Forces and potentials from energy bounds for ¹A₁′, ³E₁′ and ¹E₁′ in two electrons on five charges 3/4 (regular pentagon, R = 2.5 bohr)

Two electrons move in the continuum around fixed point charges: X(1), X(2), X(3), X(4) and X(5) go round a regular pentagon of side R, where R = 2.5. In atomic units Ĥ = h₁ + h₂ + 1/r₁₂, with h = −∇²/2 − (3/4)/r_X(1) − (3/4)/r_X(2) − (3/4)/r_X(3) − (3/4)/r_X(4) − (3/4)/r_X(5). Energies omit the Coulomb energy among the centres, 5·(9/16)/2.5 + 5·(9/16)/4.045 ≈ 1.820. The point group is D5h, with X(1) at (2.13, 0, 0) and the others placed by symmetry. In each of the sectors ¹A₁′ (totally symmetric), ³E₁′ (transforming like x) and ¹E₁′, the levels are E₀ ≤ E₁ ≤ …, with each multiplet counted once. What does an enclosure of E₀ prove about the exact state?

Bounds are rounded outwards (lower ones and ρ down, upper ones up), and the factor 2λ + 2c − s is rounded up. Relative widths come from the printed numbers.

Certified lower bounds on the levels of h include −1.4425 (1a₁′), −1.1836 (1e₁′), −0.8542 (1e₂′), −0.7406 (2a₁′) and −0.5741 (2e₁′). Their sums bound the levels of Ĥ, as the repulsion is positive. Bazley's projection, 1/r₁₂ ≥ (Q r₁₂ Q)⁻¹ with Q spanned by the pairs of 36 orbitals, restores part of it:

sector | some low configurations without repulsion | Bazley's E₀ ≥ | Bazley's E₁ ≥
¹A₁′ | (1a₁′)² −2.8850, (1e₁′)² −2.3672, 1a₁′ 2a₁′ −2.1831 | −2.4970 | −1.9782
³E₁′ | 1a₁′ 1e₁′ −2.6261, 1e₁′ 1e₂′ −2.0378, 1a₁′ 2e₁′ −2.0166 | −2.3364 | −1.8124
¹E₁′ | 1a₁′ 1e₁′ −2.6261, 1e₁′ 1e₂′ −2.0378, 1a₁′ 2e₁′ −2.0166 | −2.1958 | −1.8087

A normalized ψ of K correlated Gaussians has λ = ⟨Ĥ⟩ and r = (Ĥ − λ)ψ. Even with half its kinetic energy, h is certified to stay above −1.76. So with T the electrons' kinetic energy and any s > 0, Ĥ + c ≥ (T + s)/2 for c = 3.52 + s/2. Given ρ ≤ E₁ and μ ≥ ⟨r|(Ĥ + c)⁻¹|r⟩, the weighted Temple inequality bounds λ − E₀ by ε = μ(ρ + c)/(ρ − λ). Where Bazley's bound on E₀ is closer, ε is the distance to that. The part χ of ψ orthogonal to the exact state lies above ρ and has ⟨χ|Ĥ − E₀|χ⟩ ≤ ε, so ‖χ‖² ≤ b = ε/(ρ − λ) and ⟨χ|T|χ⟩ ≤ τ = 2ε + (2λ + 2c − s)b. By hydrogen's inequality ⟨χ|1/r|χ⟩ ≤ ‖χ‖‖∇χ‖, its 1/r₁₂ is at most √(bτ), and its Σ1/r over both electrons twice that. For an operator A ≥ 0, √⟨A⟩ obeys the triangle inequality, so the exact mean lies between the two values (√⟨ψ|A|ψ⟩ ± √⟨χ|A|χ⟩)², once the larger is divided by 1 − b. Each step is rounded outwards, with μ covering the rounding of λ, and each ± has one more unit in its last digit for the rounding of the root before it. Each Σ1/r is averaged over equivalent centres.

¹A₁′ has ρ = −1.979, s = 0.5 and c = 3.77. Some smaller bases give:

K | λ | μ | ε | b | τ | √(T in ψ) ± √τ | exact T
16 | −2.49067 | 0.000624 | 0.00219 | 0.00429 | 0.0133 | 0.804 ± 0.117 | [0.47, 0.86]
32 | −2.490875 | 6.75×10⁻⁵ | 0.000237 | 0.000464 | 0.00143 | 0.8045 ± 0.0380 | [0.58, 0.72]
64 | −2.4908967 | 6.59×10⁻⁶ | 0.0000231 | 4.52×10⁻⁵ | 0.000140 | 0.8045 ± 0.0120 | [0.628, 0.667]

At K = 128 (110 s), λ = −2.49089872 and μ = 7.35×10⁻⁷. Rounding up, ε = 0.00000258, b = 0.00000258/0.51189872 = 5.05×10⁻⁶, τ = 2·0.00000258 + 2.06·5.05×10⁻⁶ = 1.56×10⁻⁵ and √(bτ) = 8.88×10⁻⁶.

A | mean in ψ | its root ± √(bound in χ) | exact mean | relative width
T | 0.647303 | 0.80455 ± 0.00396 | [0.640, 0.654] | 2.2%
1/r₁₂ | 0.342598 | 0.58532 ± 0.00299 | [0.3391, 0.3462] | 2.1%
Σ1/r_X(1) | 0.928213 | 0.96344 ± 0.00423 | [0.920, 0.937] | 1.8%

³E₁′ has ρ = −1.813, s = 0.5 and c = 3.77. Some smaller bases give:

K | λ | μ | ε | b | τ | √(T in ψ) ± √τ | exact T
16 | −2.33377 | 0.000909 | 0.00263 | 0.00506 | 0.0174 | 0.916 ± 0.133 | [0.61, 1.11]
32 | −2.334067 | 0.000146 | 0.000549 | 0.00106 | 0.00363 | 0.9161 ± 0.0604 | [0.73, 0.96]
64 | −2.3341157 | 1.65×10⁻⁵ | 0.0000620 | 0.000119 | 0.000408 | 0.9161 ± 0.0203 | [0.802, 0.877]

At K = 128 (120 s), λ = −2.33412087 and μ = 2.34×10⁻⁶. Rounding up, ε = 0.00000879, b = 0.00000879/0.52112087 = 1.69×10⁻⁵, τ = 2·0.00000879 + 2.38·1.69×10⁻⁵ = 5.79×10⁻⁵ and √(bτ) = 3.13×10⁻⁵.

A | mean in ψ | its root ± √(bound in χ) | exact mean | relative width
T | 0.839214 | 0.91609 ± 0.00762 | [0.825, 0.854] | 3.5%
1/r₁₂ | 0.277900 | 0.52716 ± 0.00561 | [0.272, 0.284] | 4.3%
Σ1/r_X(1) | 0.920329 | 0.95934 ± 0.00793 | [0.905, 0.936] | 3.4%

¹E₁′ has ρ = −1.809, s = 0.5 and c = 3.77. Some smaller bases give:

K | λ | μ | ε | b | τ | √(T in ψ) ± √τ | exact T
16 | −2.1826 | 0.00216 | 0.0114 | 0.0306 | 0.105 | 0.890 ± 0.326 | [0.3, 1.6]
32 | −2.18338 | 0.000419 | 0.00220 | 0.00588 | 0.0202 | 0.890 ± 0.144 | [0.55, 1.08]
64 | −2.183518 | 5.73×10⁻⁵ | 0.000301 | 0.000804 | 0.00276 | 0.8903 ± 0.0527 | [0.70, 0.89]

At K = 128 (110 s), λ = −2.1835362 and μ = 7.11×10⁻⁶. Rounding up, ε = 0.0000373, b = 0.0000373/0.3745362 = 9.96×10⁻⁵, τ = 2·0.0000373 + 2.68·9.96×10⁻⁵ = 0.000342 and √(bτ) = 0.000185.

A | mean in ψ | its root ± √(bound in χ) | exact mean | relative width
T | 0.79264 | 0.8903 ± 0.0186 | [0.759, 0.827] | 8.6%
1/r₁₂ | 0.37663 | 0.6137 ± 0.0138 | [0.359, 0.394] | 9.3%
Σ1/r_X(1) | 0.89408 | 0.9456 ± 0.0194 | [0.857, 0.932] | 8.4%

The total energy E is E₀ ∈ [λ − ε, λ] plus the centres' own [1.8202, 1.8203]. The virial theorem gives the force on a uniform stretch, −R dE/dR = E + ⟨T⟩:

state | E | E + ⟨T⟩ | dE/dR | the frame tends to
¹A₁′ | [−0.6708, −0.6705] | [−0.0308, −0.0165] | [0.0066, 0.0124] | shrink
³E₁′ | [−0.5140, −0.5138] | [0.3110, 0.3402] | [−0.137, −0.124] | expand
¹E₁′ | [−0.3634, −0.3632] | [0.3956, 0.4638] | [−0.186, −0.158] | expand

The exact means are ordered (with overlapping ones in braces) as follows.
T: ¹A₁′ < {¹E₁′, ³E₁′}
1/r₁₂: ³E₁′ < ¹A₁′ < ¹E₁′
Σ1/r_X(1): {¹E₁′, ³E₁′, ¹A₁′}